CH₃⁸⁺ as a puckered square: a lower bound from the local energy, built term by term

An electron moves around these fixed nuclei, with positions (x, y, z) in bohr:
  1: charge 6 at (0.007, 0, 0.002)
  2: charge 1 at (−0.383, 0.39, −0.252)
  3: charge 1 at (−0.383, −0.39, −0.252)
  4: charge 1 at (−0.773, 0, 0.002)
E is the ground-state energy. In atomic units, without the constant repulsion between the nuclei, H = −∇²/2 + V, where V is the sum over the nuclei of −(charge)/(distance from the nucleus). Write Δ for ∇².
A variational calculation with many Gaussians gives E ≈ −22.621 (computed). The task is to prove a lower bound without a basis set.

Terms that are alike share a coefficient, and are written as sums:
  Σ is over all the nuclei
  Σ_A is over nucleus 1
  Σ_B is over nuclei 2 and 3
  Σ_C is over nucleus 4
  Σ_K is over the pairs (1, 2) and (1, 3), 0.61 apart
  Σ_L is over the pairs (2, 4) and (3, 4), 0.61 apart
  Σ_M is over the pair (1, 4), 0.78 apart
  Σ_N is over the pair (2, 3), 0.78 apart
  Σ_T is over the triple (1, 2, 3)
Inside a sum, a, b and d are the electron's distances from the first, second and third nucleus. So |∇a| = 1 and Δa = 2/a, and c = ∇a·∇b is the cosine of the angle between the directions to the two nuclei. Also r² = x² + y² + z².

The local energy of φ = exp(−S) is
  W = Hφ/φ = V + ΔS/2 − |∇S|²/2.
For any state ψ, integration by parts gives ⟨ψ|H − W|ψ⟩ = ∫|∇ψ − ψ∇φ/φ|²/2 ≥ 0, so E ≥ inf W (Barta's inequality). Here S must be finite inside the region. It may have cusps, but no kink across a surface, which would add a delta function to W. W is concave in the coefficients of S, so optimizing them is a convex problem with one constraint for each configuration, and only a few constraints are active. Adding a multiple of f to S changes W at the rate Δf/2 − ∇S·∇f. It can raise the best bound by at most its coefficient times the sum of these rates, weighted by the active constraints' Lagrange multipliers. Limits are for ε → 0⁺. Where W diverges, the constraint is that its leading coefficient is not negative, and the rates are those of that coefficient. The rates use the printed coefficients. Multipliers and optimized values are only computed. The multipliers add up to 1, apart from those where W diverges, and negligible ones are left out. “Proved” means that W ≥ the bound was verified for all configurations by interval arithmetic on boxes, with 1/r as a coordinate far away, and with each pole bounded through its coefficient. Proved bounds are rounded down, and the gaps and their percentages come from the bounds and E as printed.

Start with S = α Σ_A(a) + β Σ_B(a) + γ Σ_C(a), a product of orbitals on all the nuclei. W's poles at the nuclei must not be negative, so α ≥ 6, β ≥ 1 and γ ≥ 1. But far away all the ∇a are parallel, so |∇S|² tends to at least 81, and the best bound is only −81/2. S needs each cusp only near its own nucleus.

Each new term comes from a scan of simple ones, with additive constants sized from the variational calculation. Every candidate in turn is added, with all the coefficients roughly optimized, and one is picked by how close its bound comes to the computed E, with a penalty for a long formula. The other candidates shown are sampled afterwards, favouring those that gain, but leaving out any that beat it or nearly tie. Pairs of the candidates shown are tried too, though some may be skipped. A pair is kept only if it looks clearly better than those tried that include the term picked and have no tiny coefficient. The search also tries dropping a term that it added earlier. These tries are reported only when they are adopted.

Round 1. About 360 candidates are tried for a term δf, including these:
  f = Σ_K((a − b)³), Δf = Σ_K(−6a²/b + 30a + 6b²/a − 30b − 12ac + 12bc).
  f = Σ_M((a − b)²/(a + b)²), Δf = Σ_M(4(a − b)/(a(a + b)²) − 4(a − b)/(b(a + b)²) + 4(1 − c)/(a + b)² − 4(a − b)²/(a(a + b)³) − 4(a − b)²/(b(a + b)³) + 12(1 + c)(a − b)²/(a + b)⁴).
  f = Σ_C(ln(0.5 + a)), Δf = Σ_C(2/(a(0.5 + a)) − 1/(0.5 + a)²).
  f = ln(10 Σ_A(exp(−3a)) + Σ_B(exp(−3a)) + Σ_C(exp(−3a))).
  f = Σ_N(ln(0.1 + (a − b)²)), Δf = Σ_N(4(a − b)/(a(0.1 + (a − b)²)) − 4(a − b)/(b(0.1 + (a − b)²)) + 4(1 − c)/(0.1 + (a − b)²) + 8(a − b)²(c − 1)/(0.1 + (a − b)²)²).
  f = ln(Σ_A(exp(−6a)) + 0.5 Σ_B(exp(−6a)) + Σ_C(exp(−6a))).
With all the coefficients optimized again:
  f | best δ | bound
  Σ_K((a − b)³) | no gain (meaning under about 1% of what is left to gain)
  Σ_M((a − b)²/(a + b)²) | −0.55 | −30.38
  Σ_C(ln(0.5 + a)) | 0.33 | −36.66
  ln(10 Σ_A(exp(−3a)) + Σ_B(exp(−3a)) + Σ_C(exp(−3a))) | −0.95 | −22.88
  Σ_N(ln(0.1 + (a − b)²)) | −0.31 | −34.25
  ln(Σ_A(exp(−6a)) + 0.5 Σ_B(exp(−6a)) + Σ_C(exp(−6a))) | −0.22 | −23.15
Keep ln(10 Σ_A(exp(−3a)) + Σ_B(exp(−3a)) + Σ_C(exp(−3a))), so that S = α Σ_A(a) + β Σ_B(a) + γ Σ_C(a) + δ ln(10 Σ_A(exp(−3a)) + Σ_B(exp(−3a)) + Σ_C(exp(−3a))).
With δ = −1, γ = 0.02, β = 0.044 and α = 3.16, E ≥ −22.89 is proved, which leaves a gap of 0.27 to the computed E.
At the optimum, the active constraints are:
  (1) (−0.13, 0, −0.27), 0.30 from nucleus 1: multiplier 0.41
  (2) (0.09, 0, 0.06), 0.10 from nucleus 1: multiplier 0.39
  (3) (−0.19, 0, 0.15), 0.25 from nucleus 1: multiplier 0.2

Round 2. About 350 candidates are tried for a term ηf, including these:
  f = ln(Σ(a)), for which, with m for the sum, ∇m = Σ((1)∇a), Δm = Σ(2/a) and Δf = Δm/m − |∇m|²/m².
  f = Σ_C(ln(0.05 + a)), Δf = Σ_C(2/(a(0.05 + a)) − 1/(0.05 + a)²).
  f = ln(1.5 Σ_A(exp(−8a)) + Σ_B(exp(−8a)) + Σ_C(exp(−8a))).
  f = Σ_K(ln(a + b)), Δf = Σ_K(2/(a(a + b)) + 2/(b(a + b)) − 2(1 + c)/(a + b)²).
One more from the sample is left out, because its weighted sum of rates is unreliable.
With all the coefficients optimized again:
  f | rates at (1), (2), (3) | weighted sum | best η | bound
  ln(Σ(a)) | 2.3, −4.5, 1.6 | −0.49 | −0.048 | −22.863
  Σ_C(ln(0.05 + a)) | 1.12, −5.18, 6.65 | −0.23 | no gain
  ln(1.5 Σ_A(exp(−8a)) + Σ_B(exp(−8a)) + Σ_C(exp(−8a))) | 24, −28, 18 | 2.5 | 0.017 | −22.844
  Σ_K(ln(a + b)) | −0.58, −5.9, −6.1 | −3.8 | −0.045 | −22.726
Keep Σ_K(ln(a + b)), so that S = α Σ_A(a) + β Σ_B(a) + γ Σ_C(a) + δ ln(10 Σ_A(exp(−3a)) + Σ_B(exp(−3a)) + Σ_C(exp(−3a))) + η Σ_K(ln(a + b)).
With η = −0.045, δ = −0.95, γ = 0.037, β = 0.1055 and α = 3.414, E ≥ −22.728 is proved, which leaves a gap of 0.11.
At the optimum, the active constraints are:
  (1) (−0.13, 0, −0.25), 0.29 from nucleus 1: multiplier 0.46
  (2) (−0.13, 0.11, 0.31), 0.35 from nucleus 1: multiplier 0.32
  (3) (0.15, 0, 0.07), 0.16 from nucleus 1: multiplier 0.22
  (4) (0.007 + ε, 0, 0.002), on nucleus 1: εW → α − 2.88δ + 3.29η − 6 (to three digits), multiplier 2

Round 3. About 350 candidates are tried for a term ζf, including these:
  f = Σ_N(ln(0.05 + ab)), Δf = Σ_N(2a/(b(0.05 + ab)) + 2b/(a(0.05 + ab)) + 2c/(0.05 + ab) − a²/(0.05 + ab)² − b²/(0.05 + ab)² − 2abc/(0.05 + ab)²).
  f = Σ_N(ln(0.1 + ab)), Δf = Σ_N(2a/(b(0.1 + ab)) + 2b/(a(0.1 + ab)) + 2c/(0.1 + ab) − a²/(0.1 + ab)² − b²/(0.1 + ab)² − 2abc/(0.1 + ab)²).
  f = x²/√(0.01 + r²), Δf = −7x²/((0.01 + r²)√(0.01 + r²)) + 3r²x²/((0.01 + r²)²√(0.01 + r²)) + 2/√(0.01 + r²).
  f = ln(Σ_A(exp(−6a)) + 0.5 Σ_B(exp(−6a)) + Σ_C(exp(−6a))).
  f = ln(Σ_A(exp(−8a)) + 0.7 Σ_B(exp(−8a)) + Σ_C(exp(−8a))).
  f = Σ_C(ln(0.01 + a²)), Δf = Σ_C(6/(0.01 + a²) − 4a²/(0.01 + a²)²).
With all the coefficients optimized again:
  f | rates at (1), (2), (3), (4) | weighted sum | best ζ | bound
  Σ_N(ln(0.05 + ab)) | 8.9, −7.1, −11, 0 | −0.60 | −0.0024 | −22.725
  Σ_N(ln(0.1 + ab)) | 7.7, −6.4, −10, 0 | −0.71 | −0.0047 | −22.723
  x²/√(0.01 + r²) | 0.85, 1.3, −7.9, 0 | −0.93 | no gain
  ln(Σ_A(exp(−6a)) + 0.5 Σ_B(exp(−6a)) + Σ_C(exp(−6a))) | 13.7, 20.7, 0.941, −5.79 | 1.6 | 0.036 | −22.683
  ln(Σ_A(exp(−8a)) + 0.7 Σ_B(exp(−8a)) + Σ_C(exp(−8a))) | 23, 28, 0.33, −7.9 | 3.8 | 0.013 | −22.695
  Σ_C(ln(0.01 + a²)) | 3.3, −0.094, −11, 0 | −0.93 | −0.0078 | −22.721
Keep ln(Σ_A(exp(−6a)) + 0.5 Σ_B(exp(−6a)) + Σ_C(exp(−6a))), so that S = α Σ_A(a) + β Σ_B(a) + γ Σ_C(a) + δ ln(10 Σ_A(exp(−3a)) + Σ_B(exp(−3a)) + Σ_C(exp(−3a))) + η Σ_K(ln(a + b)) + ζ ln(Σ_A(exp(−6a)) + 0.5 Σ_B(exp(−6a)) + Σ_C(exp(−6a))).
With ζ = 0.036, η = −0.044, δ = −1.14, γ = 0.029, β = 0.0942 and α = 3.072, E ≥ −22.686 is proved, which leaves a gap of 0.065.
At the optimum, the active constraints are:
  (1) (−0.05, 0, 0.28), 0.28 from nucleus 1: multiplier 0.38
  (2) (−0.08, 0, −0.19), 0.21 from nucleus 1: multiplier 0.24
  (3) (0.134, 0, 0.063), 0.14 from nucleus 1: multiplier 0.19
  (4) (−0.22, 0.23, −0.19), 0.24 from nucleus 2: multiplier 0.1
  (5) (−0.06, 0.1, −0.13), 0.18 from nucleus 1: multiplier 0.09
  (6) (0.007 + ε, 0, 0.002), on nucleus 1: εW → α − 2.88δ + 3.29η − 5.79ζ − 6 (to three digits), multiplier 1.4

Round 4. About 350 candidates are tried for a term κf, including these:
  f = x/(0.05 + r²)², Δf = 24r²x/(0.05 + r²)⁴ − 20x/(0.05 + r²)³.
  f = Σ_M((a − b)³), Δf = Σ_M(−6a²/b + 30a + 6b²/a − 30b − 12ac + 12bc).
  f = Σ_T(1/(a + b + d)).
  f = Σ_K((a − b)²/(a + b)²), Δf = Σ_K(4(a − b)/(a(a + b)²) − 4(a − b)/(b(a + b)²) + 4(1 − c)/(a + b)² − 4(a − b)²/(a(a + b)³) − 4(a − b)²/(b(a + b)³) + 12(1 + c)(a − b)²/(a + b)⁴).
  f = ln(Σ(exp(−3a))), for which, with m for the sum, ∇m = Σ((−3 exp(−3a))∇a), Δm = Σ((9 − 6/a) exp(−3a)) and Δf = Δm/m − |∇m|²/m².
  f = Σ_L((a − b)²/(a + b)²), Δf = Σ_L(4(a − b)/(a(a + b)²) − 4(a − b)/(b(a + b)²) + 4(1 − c)/(a + b)² − 4(a − b)²/(a(a + b)³) − 4(a − b)²/(b(a + b)³) + 12(1 + c)(a − b)²/(a + b)⁴).
  f = Σ_M(ln(a + b)), Δf = Σ_M(2/(a(a + b)) + 2/(b(a + b)) − 2(1 + c)/(a + b)²).
With all the coefficients optimized again:
  f | rates at (1), (2), (3), (4), (5), (6) | weighted sum | best κ | bound
  x/(0.05 + r²)² | −40, 230, −2000, −140, 470, 0 | −310 | −0.000015 | −22.681
  Σ_M((a − b)³) | −4.4, −5.9, 9.5, −2.7, −5.9, 1.8 | 0.44 | no gain
  Σ_T(1/(a + b + d)) | 3.7, −4.2, 4.5, −3.3, −4.3, −0.68 | −0.42 | no gain
  Σ_K((a − b)²/(a + b)²) | 9.3, 22, 6.0, 3.7, 23, −13 | −5.8 | no gain
  ln(Σ(exp(−3a))) | 8.1, −0.49, 2.4, −6.5, −1.9, −2.1 | −0.34 | −0.0079 | −22.681
  Σ_L((a − b)²/(a + b)²) | 0.73, −0.19, 0.53, −8.5, −1.2, 0 | −0.63 | −0.0029 | −22.682
  Σ_M(ln(a + b)) | −3.5, 0.15, −5.4, −1.4, 1.0, 1.3 | −0.55 | −0.030 | −22.669
Keep Σ_M(ln(a + b)), so that S = α Σ_A(a) + β Σ_B(a) + γ Σ_C(a) + δ ln(10 Σ_A(exp(−3a)) + Σ_B(exp(−3a)) + Σ_C(exp(−3a))) + η Σ_K(ln(a + b)) + ζ ln(Σ_A(exp(−6a)) + 0.5 Σ_B(exp(−6a)) + Σ_C(exp(−6a))) + κ Σ_M(ln(a + b)).
With κ = −0.03, ζ = 0.038, η = −0.038, δ = −1.16, γ = 0.058, β = 0.0862 and α = 3.0442, E ≥ −22.671 is proved, which leaves a gap of 0.050.
At the optimum, the active constraints are:
  (1) (0.18, 0, 0.08), 0.19 from nucleus 1: multiplier 0.44
  (2) (−0.14, 0, −0.13), 0.20 from nucleus 1: multiplier 0.37
  (3) (−0.42, 0, 0.23), 0.42 from nucleus 4: multiplier 0.12
  (4) (0.05, 0, −0.28), 0.29 from nucleus 1: multiplier 0.07
  (5) (0.007 + ε, 0, 0.002), on nucleus 1: εW → α − 2.88δ + 3.29η − 5.79ζ + 1.28κ − 6 (to three digits), multiplier 1.3

Round 5. About 350 candidates are tried for a term νf, including these:
  f = Σ_N((a − b)²), Δf = Σ_N(12 − 4a/b − 4b/a − 4c).
  f = ln(Σ(1/(0.02 + a²))), for which, with m for the sum, ∇m = Σ((−2a/(0.02 + a²)²)∇a), Δm = Σ(8a²/(0.02 + a²)³ − 6/(0.02 + a²)²) and Δf = Δm/m − |∇m|²/m².
  f = Σ_M(a/(a + b)), Δf = Σ_M(2/(a(a + b)) − 2(2 + c)/(a + b)² − 2a/(b(a + b)²) + 4a(1 + c)/(a + b)³).
  f = ln(0.03 Σ_A(exp(−5a)) + Σ_B(exp(−5a)) + Σ_C(exp(−5a))).
With all the coefficients optimized again:
  f | rates at (1), (2), (3), (4), (5) | weighted sum | best ν | bound
  Σ_N((a − b)²) | 1.1, 2.7, 1.6, 1.8, 0 | 1.8 | 0.0046 | −22.664
  ln(Σ(1/(0.02 + a²))) | 14, 10, 5.5, 17, 0 | 12 | 0.0013 | −22.657
  Σ_M(a/(a + b)) | −1.02, −2.14, −4.61, −1.77, 1.28 | −0.25 | no gain
  ln(0.03 Σ_A(exp(−5a)) + Σ_B(exp(−5a)) + Σ_C(exp(−5a))) | 20.6, −15.5, −5.95, 5.01, −1.03 | 1.6 | 0.0027 | −22.666
Keep ln(Σ(1/(0.02 + a²))), so that S = α Σ_A(a) + β Σ_B(a) + γ Σ_C(a) + δ ln(10 Σ_A(exp(−3a)) + Σ_B(exp(−3a)) + Σ_C(exp(−3a))) + η Σ_K(ln(a + b)) + ζ ln(Σ_A(exp(−6a)) + 0.5 Σ_B(exp(−6a)) + Σ_C(exp(−6a))) + κ Σ_M(ln(a + b)) + ν ln(Σ(1/(0.02 + a²))).
With ν = 0.0013, κ = −0.034, ζ = 0.034, η = −0.039, δ = −1.13, γ = 0.063, β = 0.0895 and α = 3.117, E ≥ −22.659 is proved, which leaves a gap of 0.038.

In all, S = 3.117 Σ_A(a) + 0.0895 Σ_B(a) + 0.063 Σ_C(a) − 1.13 ln(10 Σ_A(exp(−3a)) + Σ_B(exp(−3a)) + Σ_C(exp(−3a))) − 0.039 Σ_K(ln(a + b)) + 0.034 ln(Σ_A(exp(−6a)) + 0.5 Σ_B(exp(−6a)) + Σ_C(exp(−6a))) − 0.034 Σ_M(ln(a + b)) + 0.0013 ln(Σ(1/(0.02 + a²)))
gives E ≥ −22.659. The gap is 0.17% of the binding energy, −E.